Moment bounds for a dimer of face-sharing t₂g ions with seven electrons

The cluster has six orbitals and seven electrons, with model parameters in eV:
- ions A and B: orbitals a, e and e′ at ε = 0, with a raised by 1; U = 4, J = 0.8
Each atom has Σ εᵢnᵢ + U Σ nᵢ↑nᵢ↓, plus Kanamori's (U − 5J/2)nᵢnⱼ − 2J Sᵢ·Sⱼ + J(c†ᵢ↑c†ᵢ↓cⱼ↓cⱼ↑ + h.c.) for each pair of its orbitals. The hopping −t Σσ (c†ᵢσ cⱼσ + h.c.) has t = 1 for A(a)–B(a); t = −0.25 for A(e)–B(e) and A(e′)–B(e′).

E(S) is this finite model's lowest energy with total spin S, measured from 20.4 eV, the rounded minimum without hopping. Do high-degree operators on single atoms or bilinears between atoms give the better lower bound?

Bounds are rounded outwards (lower ones down, upper ones up, after a tiny safety margin that can shift even round values). Gaps and percentages come from the printed numbers.

Writing n(s) for n electrons with spin s, the interacting atoms have these lowest energies at and near their fillings:
- A and B: 2(0) at 3.2; 2(1) at 1.6; 3(1/2) at 7.719; 3(3/2) at 5.8; 4(0) at 15.6; 4(1) at 14.6; 5(1/2) at 25

Without hopping, a lowest state has 3(3/2) on A and 4(1) on B, at 5.8 + 14.6. With it, numerical eigenvectors give E(1/2) ≤ −0.7372, E(3/2) ≤ −0.6440 and E(5/2) ≤ −0.2499. For certified lower bounds we minimize ⟨H⟩ over symmetric moments that make ⟨X†Y⟩ positive semidefinite for X and Y in one list for the whole cluster, in a state annihilated by Σnᵢ − 7, by the total Sᶻ − S and S⁺, and by operators that lead to an impossible sector. The list always has 1, c, c† and the bilinears within each atom.

One route adds the bilinears between atoms, which gives the D, Q and G conditions. The other makes each interacting atom's density matrix positive, and adds the spin-½ parts of its cubic operators c†cc and quintic ones c†c†ccc, with adjoints, in which just one orbital, a hopping one, appears an odd number of times. For example, with A's orbitals numbered in order, the commutator of c₁↑ with that atom's energy is c₁↑ + 4n₁↓c₁↑ + 1.6n₂↑c₁↑ + 2.4n₂↓c₁↑ − 0.8S⁻₂c₁↓ + 0.8c†₁↓c₂↓c₂↑ + 1.6n₃↑c₁↑ + 2.4n₃↓c₁↑ − 0.8S⁻₃c₁↓ + 0.8c†₁↓c₃↓c₃↑. Spin dressing adds Sᶻc↑ + S⁻c↓, with an ion's spin and another atom's hopping electron.

constraints | moments for each S | seconds | E(1/2) ≥ | E(3/2) ≥ | E(5/2) ≥ | gap/|E(1/2)|
atomic density matrices | 106, 106, 106 | 0.6 | −2.751 | −1.797 | −0.2501 | 273%
those + cubic | 216, 216, 216 | 1.6 | −1.098 | −0.903 | −0.2501 | 49%
those + cubic + quintic | 1254, 1254, 1254 | 29 | −0.997 | −0.808 | −0.2501 | 35%
DQG | 96, 96, 96 | 0.5 | −1.091 | −0.856 | −0.2501 | 48%
DQG + atomic density matrices | 134, 134, 134 | 1.1 | −0.954 | −0.7362 | −0.2501 | 29%
both routes | 1260, 1260, 1260 | 30 | −0.8006 | −0.6515 | −0.2501 | 8.6%
both + spin dressing | 1368, 1368, 1368 | 39 | −0.7915 | −0.6512 | −0.2501 | 7.4%

For the doublet, which hopping takes down to −0.737 eV, DQG leaves 1.4 times the gap that the atomic route does. The trial states put the quartet 93.2 meV above the doublet, and the table proves at least 86 meV. These are some uncertified optimal moments for S = 1/2, each rounded on its own, where a hop is Σσ (c†c + h.c.).

mean of | first row | with cubic | DQG | last row | trial state, symmetrized
electrons in A(a) | 1.000 | 0.985 | 1.011 | 1.007 | 1.002
electrons in A(e) | 1.250 | 1.258 | 1.244 | 1.246 | 1.249
spin squared on A | 2.875 | 2.600 | 2.603 | 2.614 | 2.630
hop A(a)–B(a) | 2.000 | 1.142 | 1.093 | 1.126 | 1.093
hop A(e)–B(e) | −1.500 | −0.941 | −0.437 | −0.547 | −0.459
spin product of A and B | −2.500 | −2.225 | −2.228 | −2.239 | −2.255

Scaling every hopping changes the comparison as follows, leaving out S = 5/2 (within 1 meV throughout).

S | factor | E(S) ≤ | with cubic | gap | DQG | gap
1/2 | 0.25 | −0.0635 | −0.1475 | 132% | −0.445 | 601%
1/2 | 0.5 | −0.2114 | −0.396 | 87% | −0.578 | 173%
1/2 | 2 | −2.4442 | −2.999 | 23% | −2.771 | 13%
1/2 | 4 | −7.0208 | −7.672 | 9.3% | −7.235 | 3.1%
3/2 | 0.25 | −0.0688 | −0.1286 | 87% | −0.426 | 519%
3/2 | 0.5 | −0.1954 | −0.330 | 69% | −0.505 | 158%
3/2 | 2 | −2.2097 | −2.507 | 13% | −2.2899 | 3.6%
3/2 | 4 | −6.2849 | −6.437 | 2.4% | −6.3028 | 0.28%